Proving the ground-state spin of an acyclic C₇H₉ cation as a site energy varies

The neutral parent is C₇H₉, with the SMILES [CH2]C(=C)C=C([CH2])[CH2]. Its seven carbons, numbered in that order, have one π orbital each, and the six bonds are 1–2–3, 4–5–6, 2–4 and 5–7. The Hamiltonian is H = −t Σ hᵢⱼ + U Σ nᵢ↑nᵢ↓, where hᵢⱼ = Σσ (c†ᵢσ cⱼσ + h.c.) hops along a bond. Here t = 1 and U = 4, so energies are in units of t.

Let H(λ) be this Hamiltonian with the energy of atoms 1, 3 and 6 lowered by λ. E(S) is the finite model's lowest energy with six electrons and total spin S. Which spin is lowest at each point of 1 ≤ λ ≤ 6?

Lower bounds are rounded down, intervals where the spin is proved are rounded inwards, and those that contain a crossing outwards. Percentages come from the printed intervals.

Values on a grid prove nothing in between, but each E is a minimum of functions linear in λ, and so is concave. It therefore lies above the chord through any two lower bounds, between their points, and below the straight line ⟨H(λ)⟩ of any one trial state, whose slope is that state's occupation of the shifted sites, with a minus sign. The lower bounds below come from verified Cholesky factorizations (the numbers of multiplets are 490 for S = 0 and 588 for S = 1; 1.7 s in all), and the lines from the lowest state at each point, rounded upwards.

λ | E(0) ≥ | line above E(0) | E(1) ≥ | line above E(1) | other spins ≥
1 | −7.0660 | −4.1221 − 2.9438λ | −7.0402 | −4.0755 − 2.9646λ | −6.4676
1.5 | −8.5611 | −4.0084 − 3.035λ | −8.5453 | −3.9632 − 3.0546λ | −7.9422
2 | −10.1010 | −3.8501 − 3.1253λ | −10.0951 | −3.8034 − 3.1457λ | −9.4521
2.2 | −10.7298 | −3.7695 − 3.1637λ | −10.7282 | −3.7205 − 3.1852λ | −10.0661
2.5 | −11.6882 | −3.6226 − 3.2261λ | −11.6933 | −3.5677 − 3.2502λ | −10.9988
3 | −13.3310 | −3.2798 − 3.3503λ | −13.3496 | −3.2079 − 3.3805λ | −12.5872
3.5 | −15.0452 | −2.7435 − 3.5147λ | −15.0804 | −2.6556 − 3.5499λ | −14.2234
4 | −16.8789 | 0.33 − 4.3021λ | −16.9071 | −1.8536 − 3.7633λ | −15.9121
4.2 | −17.7500 | 0.7638 − 4.408λ | −17.6691 | −1.4677 − 3.8574λ | −16.6026
6 | −26.4382 | 4.8366 − 5.2124λ | −25.2918 | 1.8764 − 4.528λ | −23.1465

The lines above E(0) from λ = 4.2 and 6 meet at λ ≈ 5.06315, at a height of −21.5546. The nearest rival chord, under E(1), is at −21.3244 there and clears both ends too, so S = 0 on that whole interval. Between λ = 1.5 and 2, the chord under E(1) minus the line −4.0084 − 3.035λ above E(0) goes from 0.0156 to −0.0167, which gives S = 0 from 1.5 up to 1.74. Between λ = 3 and 2.5, the chord under E(0) minus the line −3.2079 − 3.3805λ above E(1) goes from 0.0184 to −0.02905, which gives S = 1 from 3 down to 2.81. The points were chosen one at a time, each near the middle of a long stretch that was still open. Using every interval's chords and the lines from its two ends, they decide this much:

point added | proved | share of the range left open
1 and 6 | S = 0 on (1, 1.03) and (5.27, 6) | 85%
4 | S = 0 on (1, 1.07) and (4.27, 6); S = 1 on (3.95, 4.02) | 63%
2 | S = 0 on (1, 1.23), (1.93, 2.01) and (4.27, 6); S = 1 on (3.93, 4.02) | 57%
3 | S = 0 on (1, 1.23), (1.93, 2.04) and (4.27, 6); S = 1 on (2.88, 3.1) and (3.88, 4.02) | 51%
2.5 | S = 0 on (1, 1.23), (1.93, 2.07) and (4.27, 6); S = 1 on (2.44, 2.64), (2.81, 3.1) and (3.88, 4.02) | 45%
3.5 | S = 0 on (1, 1.23), (1.93, 2.07) and (4.27, 6); S = 1 on (2.44, 2.64) and (2.81, 4.02) | 30%
1.5 | S = 0 on (1, 1.74), (1.79, 2.07) and (4.27, 6); S = 1 on (2.44, 2.64) and (2.81, 4.02) | 17%
2.2 | S = 0 on (1, 1.74), (1.79, 2.22) and (4.27, 6); S = 1 on (2.41, 2.64) and (2.81, 4.02) | 13%
4.2 | S = 0 on (1, 1.74), (1.79, 2.22) and (4.06, 6); S = 1 on (2.41, 2.64) and (2.81, 4.04) | 8.6%

The singlet and the triplet cross somewhere in 2.22 ≤ λ ≤ 2.41. At λ = 2.2 their lines' slopes are −3.1637 and −3.1852, so raising λ favours the triplet. The triplet and the singlet cross somewhere in 4.04 ≤ λ ≤ 4.06. At λ = 4 their lines' slopes are −3.7633 and −4.3021, so raising λ favours the singlet.